Anisotropic Rabi model: which of two sectors lies lower

A doublet (σz = ±1, σ₊ = σ₋† = |↑⟩⟨↓|) couples to an untruncated oscillator a. In units of a's quantum,
H = a†a + 1.5σz + (aσ₊ + a†σ₋) + 0.6(a†σ₊ + aσ₋).
E₁ is the lowest energy among the states that H connects to |0,↓⟩ (no quanta), and E₂ the same for |0,↑⟩. Enclose E₂ − E₁.

Bounds are rounded outwards (lower ones down, upper ones up), and pivots are rounded down. Gaps come from the printed numbers.

First sector. aσ₊ annihilates |0,↓⟩, and a†σ₊ and a†σ₋ alternately generate |0,↓⟩, |1,↑⟩, |2,↓⟩, |3,↑⟩, |4,↓⟩, …. In this chain d(n) = ⟨n|H|n⟩ and β(n) = ⟨n−1|H|n⟩², counting sites from 0.
|2j,↓⟩: d(2j) = 2j − 1.5, β(2j) = 2j.
|2j+1,↑⟩: d(2j+1) = (2j+1) + 1.5 = 2j + 2.5, β(2j+1) = 0.36(2j+1).
Thus d = −1.5, 2.5, 0.5, 4.5, 2.5, 6.5, 4.5, 8.5, … and β = 0, 0.36, 2, 1.08, 4, 1.8, 6, 2.52, ….

Second sector. aσ₋ annihilates |0,↑⟩, and a†σ₋ and a†σ₊ alternately generate |0,↑⟩, |1,↓⟩, |2,↑⟩, |3,↓⟩, |4,↑⟩, ….
|2j,↑⟩: d(2j) = 2j + 1.5, β(2j) = 0.36(2j).
|2j+1,↓⟩: d(2j+1) = (2j+1) − 1.5 = 2j − 0.5, β(2j+1) = 2j+1.
Thus d = 1.5, −0.5, 3.5, 1.5, 5.5, 3.5, 7.5, 5.5, … and β = 0, 1, 0.72, 3, 1.44, 5, 2.16, 7, ….

In the first sector, ψ = (50, −10, 7, −1) has Σψ² = 2650 and Σdψ² = −3750 + 250 + 24.5 + 4.5 = −3471, and the links subtract 2(500√0.36 + 70√2 + 7√1.08) ≥ 812.5, so ⟨H⟩ ≤ (−3471 − 812.5)/2650 ≤ −1.616. For any weight q > 0, a link can lower the energy by at most qψ(n)² + (β/q)ψ(n−1)², by a completed square. So H ≥ diag R, with R(n) = d(n) − q(n) − β(n+1)/q(n+1) and q(0) = 0. In the second sector, q(2j) = 0.625(2j) and q(2j+1) = 0.625(2j+1) give
R(2j) = 2j + 1.5 − 0.625(2j) − 1.6 = 0.75j − 0.1,
R(2j+1) = 2j − 0.5 − 0.625(2j+1) − 0.576 = 0.75j − 1.701.
Beyond site 4, R(n) ≥ R(5) = −0.201 ≥ x = −1.103, so there the pivots of H − x, eliminated inwards by p(n) = d(n) − x − β(n+1)/p(n+1), are at least q(n). From q(5) = 3.125, rounding down:
p(4): 6.603 − 5/3.125 → 5.003
p(3): 2.603 − 1.44/5.003 → 2.315
p(2): 4.603 − 3/2.315 → 3.307
p(1): 0.603 − 0.72/3.307 → 0.385
p(0): 2.603 − 1/0.385 → 0.005
All are positive, so E₂ ≥ −1.103 > −1.616 ≥ E₁.

Conversely, for E₂, ψ = (19, −50, 13, −9, 2) has Σψ² = 3115 and Σdψ² = 541.5 − 1250 + 591.5 + 121.5 + 22 = 26.5, and the links subtract 2(950√1 + 650√0.72 + 117√3 + 18√1.44) ≥ 3451.5, so ⟨H⟩ ≤ (26.5 − 3451.5)/3115 ≤ −1.099. For E₁, q(2j) = 0.8(2j) and q(2j+1) = 0.8(2j+1) give
R(2j) = 2j − 1.5 − 0.8(2j) − 0.45 = 0.4j − 1.95,
R(2j+1) = 2j + 2.5 − 0.8(2j+1) − 1.25 = 0.4j + 0.45.
Beyond site 3, R(n) ≥ R(4) = −1.15 ≥ x = −1.619, and from q(4) = 3.2:
p(3): 6.119 − 4/3.2 → 4.869
p(2): 2.119 − 1.08/4.869 → 1.897
p(1): 4.119 − 2/1.897 → 3.064
p(0): 0.119 − 0.36/3.064 → 0.001
Hence 0.513 ≤ E₂ − E₁ ≤ −1.099 + 1.619 = 0.52.

With more digits, and the two gaps' sum relative to the splitting of about 0.516:
last site kept | E₁ | E₂ | both gaps/splitting | decided | time
1 | [−1.626, −1.588] | [−1.42, −0.91] | 1.1 | yes | 5 ms
2 | [−1.6230, −1.6136] | [−1.121, −1.050] | 0.16 | yes | 6 ms
3 | [−1.61756, −1.61666] | [−1.113, −1.094] | 0.039 | yes | 5 ms
4 | [−1.617410, −1.617310] | [−1.1022, −1.1001] | 0.0043 | yes | 4 ms
6 | [−1.61736308, −1.61736245] | [−1.101435, −1.101412] | 4.6e-5 | yes | 5 ms
So 0.515927 ≤ E₂ − E₁ ≤ 0.515952 from the last row, against 1 without the coupling. The last row's upper states have ⟨a†a⟩ ≈ 0.0793 and ⟨σz⟩ ≈ −0.926, against ⟨a†a⟩ ≈ 0.997 and ⟨σz⟩ ≈ −0.656 (uncertified).

With the couplings scaled by λ:
λ | E₂ − E₁
0.25 | [0.963, 0.964]
0.5 | [0.860, 0.861]
0.75 | [0.706, 0.707]
1 | [0.515, 0.516]
1.25 | [0.311, 0.312]
1.5 | [0.133, 0.134]
2 | [0.00392, 0.00393]